One electron on the bare nuclei of C₃H₃NO (SMILES C=C=CN=O)

The 8 nuclei of C₃H₃NO are fixed by this idealized Z-matrix, in bohr and degrees:
C1
C2 C1 2.45
C3 C2 2.45 C1 180
N4 C3 2.5 C2 119
O5 N4 2.35 C3 114 C2 180
H6 C1 2.05 C2 121 N4 0
H7 C1 2.05 C2 121 H6 180
H8 C3 2.05 C2 120 N4 180
One nonrelativistic electron in ℝ³ has H = −½Δ − Σ Zᵢ/rᵢ in atomic units. We enclose the deepest levels of this ion, C₃H₃NO³⁵⁺.

Bounds are rounded outwards (lower ones down, upper ones up). Percentages come from the printed numbers.

Near a nucleus Z, the other 7 attract by Φ + U₁ + U₂ + …, where the multipole Uₗ has the angular mean square (Mₗrˡ)²/(2l+1), so M₁ is the field. Its 1s level should be near e = −Z²/2 − Φ. Distances are shown rounded, but all sums use them unrounded.
C1: Φ = 6/2.45 + 6/4.9 + 7/6.49 + 8/8.68 + 2×1/2.05 + 1/6.19 ≈ 6.811, so e ≈ −24.811. The fields, 1.0 from C2, 0.25 from C3, 0.24 from H6, 0.24 from H7 and 3 more, combine to M₁ = 1.29; M₂ = 0.495 and M₃ = 0.244.
C2: Φ = 2×6/2.45 + 7/4.27 + 8/6.32 + 2×1/3.92 + 1/3.90 ≈ 8.571, so e ≈ −26.571. The fields, 1.0 from C1, 1.0 from C3, 0.38 from N4, 0.20 from O5 and 3 more, combine to M₁ = 0.517; M₂ = 0.936 and M₃ = 0.021.
C3: Φ = 6/4.9 + 6/2.45 + 7/2.5 + 8/4.07 + 2×1/6.21 + 1/2.05 ≈ 9.250, so e ≈ −27.250. The fields, 1.1 from N4, 1.0 from C2, 0.48 from O5, 0.25 from C1 and 3 more, combine to M₁ = 1.03; M₂ = 0.693 and M₃ = 0.335.
N4: Φ = 6/6.49 + 6/4.27 + 6/2.5 + 8/2.35 + 1/7.18 + 1/8.18 + 1/3.97 ≈ 8.649, so e ≈ −33.149. The fields, 1.4 from O5, 0.96 from C3, 0.33 from C2, 0.14 from C1 and 3 more, combine to M₁ = 1.36; M₂ = 0.729 and M₃ = 0.358.
O5: Φ = 6/8.68 + 6/6.32 + 6/4.07 + 7/2.35 + 1/9.51 + 1/10.2 + 1/4.53 ≈ 6.518, so e ≈ −38.518. The fields, 1.3 from N4, 0.36 from C3, 0.15 from C2, 0.080 from C1 and 3 more, combine to M₁ = 1.85; M₂ = 0.622 and M₃ = 0.237.

Cutting space into disjoint balls and their exterior, with Neumann conditions, lowers every level. For a nucleus alone in a ball of radius d, the slopes of hydrogen's regular s and p solutions at Zd give floors, in units of Z²: O (d = 1) has its first two levels above −0.501×64 and −0.159×64; N (d = 0.8) has its first two levels above −0.503×49 and −0.181×49; C (d = 0.9) has its first two levels above −0.504×36 and −0.183×36; H (d = 0.6) has no level under −2.557. In N4's ball the others attract by at most Σ Z/(distance − 0.8) ≈ 6/5.69 + 6/3.47 + 6/1.7 + 8/1.55 + 1/6.38 + 1/7.38 + 1/3.17, which rounds up to 12.1. The exterior's potential is harmonic, so it is lowest on some ball's surface. For each ball, here are that attraction, the floors under its first two levels, and the floor under the potential on its surface.
ball | others | first | second | surface
C1 | 9.6 | −27.8 | −16.2 | −16.3
C2 | 12.3 | −30.5 | −18.9 | −19.0
C3 | 13.6 | −31.8 | −20.2 | −20.3
N4 | 12.1 | −36.8 | −21.0 | −20.9
O5 | 9.6 | −41.7 | −19.8 | −17.6
H8 (the worst H) | 11.5 | −14.1 | – | −13.2
So at most 5 levels lie under ρ = −21, set by N4's second level, and the ground energy is at least −41.7, against −648 for the united atom.

With that count, Temple's lower bound lies about σ²/(−21 − e) under the energy of a trial function with variance σ². A plain 1s has σ² ≈ M₁²/Z² + 9M₂²/2Z⁴ + 45M₃²/Z⁶. The factor 1 + Σ Uₗ(1/(lZ²) + r/((l+1)Z)), over l ≤ L, cancels those multipoles and gains about 9M₁²/4Z⁴ + 15M₂²/2Z⁶ + 525M₃²/8Z⁸.
C1: σ² ≈ 1.29²/36 + 0.495²/288 + 0.244²/1037 ≈ 0.047, and with every remainder bounded it is at most 0.048, costing 0.048/3.81 = 0.013. Polarizing gains 0.0029 + 3.9×10⁻⁵ + 2.3×10⁻⁶, and leaves σ² ≤ 0.0014, 0.00020, 0.00011 for L = 1, 2, 3.
C2: σ² ≈ 0.517²/36 + 0.936²/288 + 0.021²/1037 ≈ 0.010, and with every remainder bounded it is at most 0.011, costing 0.011/5.57 = 0.0020. Polarizing gains 0.00046 + 0.00014 + 1.7×10⁻⁸, and leaves σ² ≤ 0.0033, 3.4×10⁻⁵, 3.2×10⁻⁵ for L = 1, 2, 3.
C3: σ² ≈ 1.03²/36 + 0.693²/288 + 0.335²/1037 ≈ 0.031, and with every remainder bounded it is at most 0.032, costing 0.032/6.25 = 0.0051. Polarizing gains 0.0018 + 7.7×10⁻⁵ + 4.4×10⁻⁶, and leaves σ² ≤ 0.0020, 0.00021, 5.6×10⁻⁵ for L = 1, 2, 3.
N4: σ² ≈ 1.36²/49 + 0.729²/534 + 0.358²/2614 ≈ 0.039, and with every remainder bounded it is at most 0.039, costing 0.039/12.1 = 0.0032. Polarizing gains 0.0017 + 3.4×10⁻⁵ + 1.5×10⁻⁶, and leaves σ² ≤ 0.0011, 9.6×10⁻⁵, 3.1×10⁻⁵ for L = 1, 2, 3.
O5: σ² ≈ 1.85²/64 + 0.622²/910 + 0.237²/5825 ≈ 0.054, and with every remainder bounded it is at most 0.055, costing 0.055/17.5 = 0.0031. Polarizing gains 0.0019 + 1.1×10⁻⁵ + 2.2×10⁻⁷, and leaves σ² ≤ 0.00061, 4.5×10⁻⁵, 3.0×10⁻⁵ for L = 1, 2, 3.

Lehmann's method treats the 5 functions together: if (H−λ)(H−ρ) is negative on the span of m of them, m levels lie between λ and ρ. Terms between sites are bounded by Cauchy–Schwarz. This and Ritz's upper bounds take 0.5 s of interval arithmetic. The table has each level's enclosure without polarization, its widths before rounding as L grows, and the best enclosure.
level | near | L=0 | widths at L=1, 2, 3 | best | width/Φ
1 | O5 | [−38.5207, −38.5175] | 3×10⁻⁵, 2×10⁻⁶, 2×10⁻⁶ | [−38.519427, −38.519425] | 3×10⁻⁵%
2 | N4 | [−33.1522, −33.1489] | 9×10⁻⁵, 8×10⁻⁶, 2×10⁻⁶ | [−33.150702, −33.150698] | 5×10⁻⁵%
3 | C3 | [−27.2549, −27.2497] | 0.0003, 4×10⁻⁵, 1×10⁻⁵ | [−27.25169, −27.25167] | 0.0002%
4 | C2 | [−26.5729, −26.5709] | 0.0006, 9×10⁻⁶, 9×10⁻⁶ | [−26.571532, −26.571522] | 0.0001%
5 | C1 | [−24.824, −24.810] | 0.0004, 5×10⁻⁵, 3×10⁻⁵ | [−24.81352, −24.81348] | 0.0006%

The C levels spread over at least 2.43, from C3 up to C1. To more digits C1's e is in [−24.8105269, −24.8105268], so level 5 lies between 0.00295 and 0.00300 below it. The balls' −41.7 was 8.3% too low.